Bose–Hubbard model on the triangular lattice at filling 3

Each site of the infinite triangular lattice holds any number of bosons, n = b†b. A site has 6 neighbours.
H = −Σ_⟨ij⟩ K_ij + Σ u_i, with K_ij = b_i†b_j + h.c. and u = 10n(n − 1).
Bound e, the lowest energy per site at mean density ⟨n⟩ = 3.

Bounds and percentage ranges are rounded outwards (lower ends down, upper ends up). Gaps and other percentages come from the printed numbers.

Anderson's bound writes H as a sum of overlapping cluster Hamiltonians h, each at least its lowest level. A chemical potential handles the density: replacing u by v = u − 41n shifts e by −123. Each h conserves N = Σ n, so small N can be diagonalized (levels at or near the minimum are rounded down, to certified floors). For the tail of large N, h is bounded by a sum of one-site floors, since ±K_ij ≤ n_i + n_j.
A bond has h = −K₁₂ + (1/6)(v₁ + v₂). On |3, 3⟩, |4, 2⟩, |5, 1⟩, |6, 0⟩ (symmetrized) it is [−21, −2√6, 0, 0; −2√6, −53/3, −√10, 0; 0, −√10, −23/3, −√6; 0, 0, −√6, 9]. For N = 0…7 the lowest levels are 0, −7.833, −14.603, −19.5, −22.919, −24.615, −24.7168, −23.138. For whole n the floor is (5/3)n² − 9.5n ≥ 3n − 70/3 on each end, so h ≥ 3N − 140/3, which is at least −22.6667 from N = 8 on. So e ≥ 123 + 3 × (−24.7168) ≥ 48.849.

For the star of bonds around a site, let h be 0.57u − 26.4n at the centre, plus the mean of 0.43u − 18.7n − 3K over its 6 neighbours. For N = 0…23 the lowest levels are 0, −26.464, −41.649, −47.086, −51.292, −55.143, −58.741, −62.118, −65.272, −68.184, −70.827, −73.209, −75.347, −77.252, −78.924, −80.358, −81.545, −82.487, −83.19, −83.657, −83.8904, −83.887, −83.643, −83.16, and none is below −82.439 from there to N = 29. For whole n the floor is 5.7n² − 35.1n ≥ 2n − 60 on the centre and (43/60)n² − (13/3)n ≥ 2n − 208/15 on each of 6 tips, so h ≥ 2N − 143.2, which is at least −83.2 from N = 30 on. The stars add up to H with u replaced by u − 45.1n, so e ≥ 135.3 − 83.8904 ≥ 51.409.

Trial states bound e from above. The best Gutzwiller product of one-site states that was found has probabilities P(0), P(1), … ≈ <0.001, 0.013, 0.222, 0.537, 0.207, 0.020, 0.001, <0.001, … with |⟨b⟩| = 1.49. From its unrounded amplitudes, on-site energy 65.675 and hopping −13.406 give e ≤ 52.269. Products of clusters of 2 sites, holding 1/6 of the bonds, give 52.229. Those of 3 sites, holding 1/3 of the bonds, give 52.180. Those of 4 sites, holding 5/12 of the bonds, give 52.154.

In the table, a cluster's bonds first have equal weights within a class, each with its share of its ends. Then each u, n and bond gets its own weight. The chemical potential is optimized for every entry. Sectors up to the listed N are certified one by one, on symmetric states, which hold the lowest level by Perron–Frobenius. Gaps from the reweighted bounds to 52.154 are relative to T = 13.5, the size of the hopping energy in the cluster product.
clusters | sites | N ≤ | states in the largest sector | e ≥ (equal) | e ≥ (reweighted) | gap | seconds
bonds | 2 | 24 | 13 | 48.849 | 48.849 | 24% | 0.1
triangles | 3 | 13 | 21 | 50.141 | 50.141 | 15% | 0.06
two triangles on one bond | 4 | 16 | 285 | 50.683 | 50.722 | 11% | 0.6
stars | 7 | 34 | 15121 | 51.387 | 51.413 | 5.5% | 9

Once averaged over the lattice's symmetries, a state has the same ⟨n⟩, ⟨u⟩ and ⟨K⟩ throughout each class, and reweighting exploits that. The optimum of the equally weighted stars has these uncertified averages:
part | averages | its best share of the class's u or K
α: 1 site of degree 6 | ⟨n⟩ = 3.00, ⟨u⟩ = 65.64 | 0.57
β: 6 sites of degree 1 | ⟨n⟩ = 3.00, ⟨u⟩ = 64.91 | 0.43
6 bonds α–β | ⟨K⟩ = 4.63 | 1.00
After reweighting, ⟨u⟩ = 65.30 on sites and ⟨K⟩ = 4.63 on bonds. Leaving the weights of n or of u unoptimized gives 51.392 or 51.387. With all weights free, also making equivalent sites agree on every P(n) up to n = 6 adds nothing visible. At the reweighted optimum (51.413) the 7-site cluster has N = 21, and P(n) ≈ <0.001, 0.011, 0.213, 0.557, 0.202, 0.016, 0.001, <0.001, … on a site of degree 6, against <0.001, 0.013, 0.221, 0.540, 0.206, 0.019, 0.001, <0.001, … in the cluster product. Thus 51.413 ≤ e ≤ 52.154, and the Gutzwiller bound is too high by 0.85% to 6.4% of T.

With the hopping scaled by s, using reweighted two triangles on one bond:
s | e ≥ | Gutzwiller e ≤ | its largest |⟨b⟩|
1/4 | 59.375 | 59.995 | 0.41
1/2 | 57.224 | 58.300 | 1.29
3/4 | 54.166 | 55.488 | 1.43
5/4 | 47.069 | 48.819 | 1.54
3/2 | 43.281 | 45.212 | 1.56
2 | 35.435 | 37.678 | 1.60
As e is concave in s, the true hopping energy at s = 1 is at least (35.435 − 52.154)/1 = −16.719 and at most (52.154 − 57.224)/0.5 = −10.14.